The ground-state spin of Fe₁₅ as a ring of 15

All 15 sites are Fe³⁺ (s = 5/2). H = Σ J Sᵢ·Sⱼ over 15 bonds (model values, cm⁻¹):
J = 50 on 1–2, 2–3, 4–5, 5–6, 7–8, 8–9, 10–11, 11–12, 13–14, 14–15
J = 10 on 1–15, 3–4, 6–7, 9–10, 12–13
Without diagonalizing, which total spin from 1/2 to 75/2 has the least energy E(S)? M is the total Sᶻ.

Bounds are rounded outwards (lower ones down, upper ones up). Differences and the percentage come from the printed bounds.

Lieb–Mattis fails on the loop 1–2–3–4–5–6–7–8–9–10–11–12–13–14–15–1, with its 15 antiferromagnetic bonds. A best collinear state turns 2, 4, 6, 8, 10, 12, 14 down and frustrates 1–15, for an energy −3437.5 + 2×62.5 = −3312.5 and |M| = 5/2. A matrix-product state certifies E(1/2) ≤ −4010.6. Any sector with a lower bound above that is out.

Split H − 60M into solvable pieces, whose minima add up to a lower bound. S(A) sums the spins on the sites A, and a ⊗ b → c gives the sizes of two spins and of their sum. M′ is a piece's own M:
  15 S₁·S₂ − 30M′ is least at 5/2 ⊗ 5/2 → 1: 15×(−7.75) − 30×1 = −146.25; likewise S₂·S₃, S₄·S₅, S₅·S₆, S₇·S₈, S₈·S₉, S₁₀·S₁₁, S₁₁·S₁₂, S₁₃·S₁₄ and S₁₄·S₁₅
  10 S₁·S₁₅ − 30M′ is least at 5/2 ⊗ 5/2 → 2: 10×(−5.75) − 30×2 = −117.5; likewise S₃·S₄, S₆·S₇, S₉·S₁₀ and S₁₂·S₁₃
  35 S₂·S(1,3) is least at 5/2 ⊗ 5 → 5/2: 35×(−15) = −525; likewise S₅·S(4,6), S₈·S(7,9), S₁₁·S(10,12) and S₁₄·S(13,15)
Bonds in several pieces get their full J: 35 + 15 = 50 on 1–2 (and bonds equivalent by symmetry). The pieces' fields total 2×30 = 60 on every site. The sum is −10×146.25 − 5×117.5 − 5×525 = −4675, so at M = S, E(S) ≥ −4675 + 60S. That reaches −4010.6 at S ≈ 11.07, and excludes S ≥ 23/2.

A moment bound minimizes ⟨H⟩ requiring only ⟨O†O⟩ ≥ 0 for spin polynomials O of a given degree (at degree 3, scalars and vectors on connected sites), and that S² acts as S(S+1) in the moments used. Optimality adds two facts about a sector's lowest state: ⟨[H, Sᵢ·Sⱼ×Sₖ]⟩ = 0, and ⟨[O, [H, O]]⟩ ≥ 0 for O = Σ c Sᵢ·Sⱼ. Certified bounds on E(S) (costs are for S = 1/2), with a dash where one wasn't run:
S | multiplets | degree 1 (14 moments, <0.1 s) ≥ | degree 2 (609, 1 s) ≥ | + optimality (609, 2 s) ≥ | + degree 3 (916, 3 s) ≥ | trial ≤
1/2 | 6.1×10⁸ | −4749.6 | −4019.4 | −4017.3 | −4013.7 | −4010.6
3/2 | 1.2×10⁹ | −4741.4 | −4012.7 | −4010.6 | −4006.9 | −4000.9
5/2 | 1.7×10⁹ | −4727.7 | −4001.1 | – | – | –
7/2 | 2.1×10⁹ | −4708.4 | −3984.5 | – | – | –
9/2 | 2.3×10⁹ | −4683.4 | −3962.8 | – | – | –
11/2 | 2.5×10⁹ | −4652.6 | −3935.0 | – | – | –
13/2 | 2.5×10⁹ | −4615.8 | −3901.5 | – | – | –
15/2 | 2.5×10⁹ | −4572.6 | −3862.1 | – | – | –
17/2 | 2.3×10⁹ | −4522.8 | −3816.7 | – | – | –
19/2 | 2.1×10⁹ | −4465.9 | −3765.0 | – | – | –
21/2 | 1.8×10⁹ | −4401.2 | −3706.5 | – | – | –
The spins not listed are already excluded.

Degree 1 removes none; degree 2 removes S = 5/2 to 21/2; optimality removes none; degree 3 removes S = 3/2. E(1/2) is enclosed to 3.1 cm⁻¹ (0.077% of 4010.6). So the ground state has S = 1/2, and not the collinear 5/2. The lowest level of another spin lies between −4006.9 + 4010.6 = 3.7 and −4000.9 + 4013.7 = 12.8 cm⁻¹ higher.

Uncertified, symmetrized ⟨Sᵢ·Sⱼ⟩ at S = 1/2 in the last relaxation (trial state in brackets), for one bond of each symmetry class: −7.45 (−7.45) on 1–2, −5.79 (−5.72) on 1–15.